Sturmian bounds for He₂H₈¹¹⁺ as a centred octagonal pyramid

Nucleus 1 (charge 2) is at (0,0,0); nuclei 2–9 (charge 1) are at height z = 0, 2.5 from the z axis, at azimuths 0°, 45°, …, 315°; nucleus 10 (charge 2) is at (0,0,2). They are held fixed. An electron in ℝ³, at distances r₁, …, r₁₀ from them, has H = −½Δ − 2/r₁ − 1/r₂ − … − 1/r₉ − 2/r₁₀ in atomic units. We enclose its ground energy E.

Bounds are rounded outwards (lower ones down, upper ones up), and the ratios Mv/v up for E's lower bound and down for its upper one. Gaps and percentages of −E come from the printed bounds.

The point group C₈v makes the sites within {2–9} equivalent. The table gives the distances Rᵢⱼ, the potential of the other charges Zⱼ, and ⟨H⟩ (rounded up) in each nucleus's own 1s orbital. Distances, overlaps and matrices are shown rounded, but used unrounded.
site | to 1 | to 2–9 | to 10 | Σ Zⱼ/Rᵢⱼ | 1s energy
1 | – | 2.5 (×8) | 2 | 4.20 | −6.19
2 | 2.5 | 1.91 (×2), 3.54 (×2), 4.62 (×2), 5 | 3.20 | 3.67 | −4.07
10 | 2 | 3.20 (×8) | – | 3.50 | −5.49
Site 1 gives E ≤ −6.19, and merging all 12 units of charge gives E ≥ −72.

In the inner product of −½Δ + k²/2, k/rᵢ = Σₙ Pᵢₙ/n, where Pᵢₙ projects on the n² Sturmians of shell n about site i (hydrogen orbitals, all with exponent k). So H ≥ −k²/2 exactly when K = Σ ZᵢPᵢₙ/n is at most k (Birman–Schwinger). Past shell N, replacing 1/n by 1/(N+1) raises K and gives a lower bound on E, while replacing it by 0 gives an upper bound. As Σₙ Pᵢₙ = 1, either leaves a finite matrix.

For N = 1, K ≤ 6 + ½Σ ZᵢPᵢ₁, and that sum's nonzero eigenvalues are those of Mᵢⱼ = S(Rᵢⱼ)Zⱼ, with the overlap S(R) = (1+kR)e^(−kR). For a positive v, the top one lies between the least and greatest (Mv)ᵢ/vᵢ (Collatz–Wielandt). At k = 7.1, S(1.91) = 1.8×10⁻⁵ and the rest are under 0.0005. With v = 1 the greatest ratio is 2.001. So K ≤ 6 + 2.001/2 ≤ 7.1, and E ≥ −25.205.
For the upper bound, K ≥ Σ ZᵢPᵢ₁. At k = 2.12, S(1.91) = 0.088, S(2) = 0.075, S(2.5) = 0.031, S(3.20) = 0.0088, S(3.54) = 0.0047, S(4.62) = 0.00060 and the rest are under 0.0005. Here are M, with its columns summed over equivalent sites, and a v:
M | 1 | 2–9 | 10 | v | Mv/v
1 | 2 | 0.252 | 0.151 | 1 | 2.150
2 | 0.063 | 1.186 | 0.018 | 0 | –
10 | 0.151 | 0.070 | 2 | 1 | 2.150
So K reaches 2.150 ≥ 2.12, and E ≤ −2.2472.

More shells, with k tuned, give these bounds in interval arithmetic. Only functions invariant under C₈v are needed, as the ground state is positive.
N | functions | tail 12/(N+1) | lower | upper | gap/(−E) | time
1 | 3 | 6 | −24.6 | −2.3 | 357% | 20 ms
2 | 10 | 4 | −14.3 | −2.7 | 186% | 10 ms
3 | 22 | 3 | −10.2 | −3.5 | 107% | 20 ms
4 | 40 | 12/5 | −8.07 | −4.40 | 59% | 20 ms
6 | 98 | 12/7 | −6.62 | −5.74 | 14% | 30 ms
8 | 192 | 4/3 | −6.38 | −6.10 | 4.5% | 50 ms
12 | 540 | 12/13 | −6.288 | −6.205 | 1.3% | 0.3 s
16 | 1160 | 12/17 | −6.269 | −6.231 | 0.61% | 1.7 s
19 | 1854 | 3/5 | −6.263 | −6.239 | 0.38% | 4.7 s
From N = 12 to 19 the gap falls like N^−2.7. The upper bound passes site 1's −6.19 by N = 12. An uncertified Ritz calculation in 484 Gaussians gives −6.253.

A cut only misprices the weight beyond it. Here, uncertified, are the N = 19 trial state's weights ⟨Pᵢₙ⟩ in percent, the Gaussians' ⟨1/rᵢ⟩ = −∂E/∂Zᵢ, and the same derivative of the N = 2 lower bound.
site | n=1 | 2 | 3 | 4 | 5 | 6 | 7 | 8 | n>8 | ⟨1/rᵢ⟩ | at N=2
1 | 65.4 | 24.3 | 6.0 | 2.2 | 1.1 | 0.4 | 0.2 | 0.1 | 0.3 | 1.86 | 3.55
2 | <0.1 | 0.4 | 2.5 | 10.3 | 24.4 | 29.5 | 15.8 | 4.7 | 12.4 | 0.395 | 1.78
10 | 4.7 | 6.0 | 13.6 | 26.0 | 26.6 | 10.9 | 3.5 | 2.5 | 6.2 | 0.621 | 3.55
So ⟨−½Δ⟩ ≈ −6.253 + 2×1.86 + 8×0.395 + 2×0.621 ≈ 1.9. Cutting only some sites from 12 shells to 2 drops the lower bound from −6.288 to −12.02 for {2–9} (92% of −E), −6.962 for {10} (11%) and −6.411 for {1} (2.0%).

Taking one nucleus away, with the others fixed, releases its repulsion less the rise in E:
removed | N | new E | repulsion lost | net energy released
1 | 16 | [−4.563, −4.502] | 8.4 | [6.639, 6.724]
2 | 8 | [−5.98, −5.72] | [3.668, 3.669] | [3.12, 3.41]
10 | 16 | [−5.222, −5.184] | [6.997, 6.998] | [5.918, 5.981]
Losing nucleus 1 provably releases most among these.